Self-gravitating matter in 3D: 14 fermions (8 up, 6 down)

In the 3D continuum, with ħ = G = m = 1, 14 fermions (8 up, 6 down) have H = Σ pᵢ²/2 − Σ 1/rᵢⱼ, with 91 pairs. Bound the lowest energy E at zero total momentum.

Final and intermediate bounds are rounded outwards (lower ones down, upper ones up). Gaps come from the printed bounds.

1. Pairs. Since Σ pᵢ² = Σ (pᵢ − pⱼ)²/14, H is 1/7 of a sum over pairs of −∇² − 7/r, whose lowest even and odd levels are −49/4 and −49/16. Ignoring the Pauli principle, E ≥ −13·(49/4) = −159.25.
The swaps of internal states sum to at least the total content (column − row) of the Young diagram with rows 8, 6, which is 28 + 9 = 37. So on average at least 64 pairs are odd in space, and E ≥ −(1/7)(27·(49/4) + 64·(49/16)) = −75.25.

2. Each particle as a nucleus. Following Lévy-Leblond, H = Σᵢ Σⱼ (pⱼ²/26 − 1/(2rᵢⱼ)) over j ≠ i. For each i the other 13 are independent fermions with levels −13/(8n²), where n = 1, 2, 3, … has 1, 4, 9, … orbitals.
For 14 choices of i they fill the shells as 2, 8, 3, and Σ 1/n² = 2 + 8/4 + 3/9 = 13/3.
So E ≥ −(13/8)·(14·(13/3)) = −1183/12 ≥ −98.59.

3. A determinant. Fill the unit oscillator's orbitals, labelled by Cartesian quanta: (0,0,0) (1,0,0) (0,1,0) (0,0,1) (2,0,0) (1,1,0) (0,2,0) (0,0,2) for spin up; (0,0,0) (1,0,0) (0,1,0) (0,0,1) (2,0,0) (0,2,0) for spin down. The pair distribution follows from the form factors ⟨a|e^(ik·r)|b⟩, quoted without e^(−x/2), where x = k²/2. Each mode contributes the Laguerre polynomial Lₙ(y) on the diagonal, and the squared modulus (m!/n!)y^(n−m)[Lₘ^(n−m)(y)]² between m < n quanta, with y half the square of that component of k.
Averaged over directions, the square of the diagonal form factors' sum is 196 − 168x + 158x²/3 − 746x³/105 + 51x⁴/140.
Exchange removes the sum of all squared moduli, 8 + 3x² − 7x³/15 + 179x⁴/1260 (spin up) and 6 + 1.8x² − 6x³/35 + 19x⁴/315 (spin down).
Halving the rest, Σ⟨e^(ik·rᵢⱼ)⟩ = (91 − 84x + 359x²/15 − 97x³/30 + 17x⁴/210)e^(−x). By Fourier transformation, xʲe^(−x) adds to ⟨rˢ⟩ the Gaussian's value times (−s/2)(1 − s/2)…(j − 1 − s/2).
In Σ⟨1/rᵢⱼ⟩ the powers of x count as 1, 1/2, 3/4, 15/8, … times √(2/π), which gives (91 − 42 + 17.95 − 97/16 + 17/32)·√(2/π) ≥ 49.005.
No particle can lose a quantum, so the centre of mass is in its ground state, and the relative motion has the oscillator energy 18 + 39/2 = 75/2, half of it kinetic.
The best dilation gives E ≤ −49.005²/75 ≤ −32.01. Jensen's inequality with Σ⟨rᵢⱼ²⟩ = 525 would have given only −91³/(525·75) ≤ −19.13.

Result: −75.25 ≤ E ≤ −32.01. Relative to the trial state's total binding, 32.01, the gaps are 398% (pairs), 135% (even and odd pairs) and 208% (Lévy-Leblond). As bosons in one Gaussian, the 14 would reach −(91·√(2/π))²/39 ≤ −135.17, so the Pauli principle costs at least 59.92.

Second case. With ħ = G = m = 1, 14 fermions (7 up, 7 down) have H = Σ pᵢ²/2 − Σ 1/rᵢⱼ, with 91 pairs.

1. Pairs. Since Σ pᵢ² = Σ (pᵢ − pⱼ)²/14, H is 1/7 of a sum over pairs of −∇² − 7/r, whose lowest even and odd levels are −49/4 and −49/16. Ignoring the Pauli principle, E ≥ −13·(49/4) = −159.25.
The swaps of internal states sum to at least the total content (column − row) of the Young diagram with rows 7, 7, which is 21 + 14 = 35. So on average at least 63 pairs are odd in space, and E ≥ −(1/7)(28·(49/4) + 63·(49/16)) = −1225/16 ≥ −76.57.

2. Each particle as a nucleus. As in the last case.

3. A determinant. Fill the unit oscillator's orbitals, labelled by Cartesian quanta: (0,0,0) (1,0,0) (0,1,0) (0,0,1) (2,0,0) (1,1,0) (0,2,0) for both spins.
Averaged over directions, the square of the diagonal form factors' sum is 196 − 168x + 812x²/15 − 160x³/21 + 128x⁴/315.
Exchange removes the sum of all squared moduli, 7 + 2.6x² − 8x³/21 + 32x⁴/315 (each spin).
Halving the rest, Σ⟨e^(ik·rᵢⱼ)⟩ = (91 − 84x + 367x²/15 − 24x³/7 + 32x⁴/315)e^(−x).
In Σ⟨1/rᵢⱼ⟩ the powers of x count as 1, 1/2, 3/4, 15/8, … times √(2/π), which gives (91 − 42 + 18.35 − 45/7 + 2/3)·√(2/π) ≥ 49.140.
No particle can lose a quantum, so the centre of mass is in its ground state, and the relative motion has the oscillator energy 18 + 39/2 = 75/2, half of it kinetic.
The best dilation gives E ≤ −49.140²/75 ≤ −32.19. Jensen's inequality with Σ⟨rᵢⱼ²⟩ = 525 would have given only −91³/(525·75) ≤ −19.13.

Result: −76.57 ≤ E ≤ −32.19. Relative to the trial state's total binding, 32.19, the gaps are 395% (pairs), 138% (even and odd pairs) and 206% (Lévy-Leblond). As bosons in one Gaussian, the 14 would reach −(91·√(2/π))²/39 ≤ −135.17, so the Pauli principle costs at least 58.6.

Third case. With ħ = G = m = 1, 14 fermions with 5, 5 and 4 in three internal states have H = Σ pᵢ²/2 − Σ 1/rᵢⱼ, with 91 pairs.

1. Pairs. Since Σ pᵢ² = Σ (pᵢ − pⱼ)²/14, H is 1/7 of a sum over pairs of −∇² − 7/r, whose lowest even and odd levels are −49/4 and −49/16. Ignoring the Pauli principle, E ≥ −13·(49/4) = −637/4 ≥ −159.3.
The swaps of internal states sum to at least the total content (column − row) of the Young diagram with rows 5, 5, 4, which is 10 + 5 − 2 = 13. So on average at least 52 pairs are odd in space, and E ≥ −(1/7)(39·(49/4) + 52·(49/16)) = −91.

2. Each particle as a nucleus. Following Lévy-Leblond, H = Σᵢ Σⱼ (pⱼ²/26 − 1/(2rᵢⱼ)) over j ≠ i. For each i the other 13 are independent fermions with levels −13/(8n²), where n = 1, 2, 3, … has 1, 4, 9, … orbitals.
For 14 choices of i they fill the shells as 3, 10, and Σ 1/n² = 3 + 10/4 = 11/2.
So E ≥ −(13/8)·(14·(11/2)) = −1001/8 ≥ −125.2.

3. A determinant. Fill the unit oscillator's orbitals, labelled by Cartesian quanta: (0,0,0) (1,0,0) (0,1,0) (0,0,1) (2,0,0) for two internal states; (0,0,0) (1,0,0) (0,1,0) (0,0,1) for one internal state. The squared form factors between different orbitals average to x/3 for (0,0,0)(1,0,0), (0,0,0)(0,1,0), (0,0,0)(0,0,1); x²/10 for (0,0,0)(2,0,0); x²/15 for (1,0,0)(0,1,0), (1,0,0)(0,0,1), (0,1,0)(0,0,1); 2x/3 − 0.4x² + x³/14 for (1,0,0)(2,0,0); x³/70 for (0,1,0)(2,0,0), (0,0,1)(2,0,0).
Averaged over directions, the square of the diagonal form factors' sum is 196 − 364x/3 + 25.8x² − 82x³/35 + x⁴/9.
Exchange removes the sum of all squared moduli, 5 + 1.4x² − 3x³/35 + x⁴/36 (each of two internal states) and 4 + x² (one internal state).
Halving the rest, Σ⟨e^(ik·rᵢⱼ)⟩ = (91 − 182x/3 + 11x² − 38x³/35 + x⁴/36)e^(−x).
In Σ⟨1/rᵢⱼ⟩ the powers of x count as 1, 1/2, 3/4, 15/8, … times √(2/π), which gives (91 − 91/3 + 33/4 − 57/28 + 35/192)·√(2/π) ≥ 53.508.
No particle can lose a quantum, so the centre of mass is in its ground state, and the relative motion has the oscillator energy 13 + 39/2 = 65/2, half of it kinetic.
The best dilation gives E ≤ −53.508²/65 ≤ −44.0. Jensen's inequality with Σ⟨rᵢⱼ²⟩ = 455 would have given only −91³/(455·65) ≤ −25.4.

Result: −91 ≤ E ≤ −44.0. Relative to the trial state's total binding, 44.0, the gaps are 262% (pairs), 107% (even and odd pairs) and 185% (Lévy-Leblond). As bosons in one Gaussian, the 14 would reach −(91·√(2/π))²/39 ≤ −135.1, so the Pauli principle costs at least 44.1.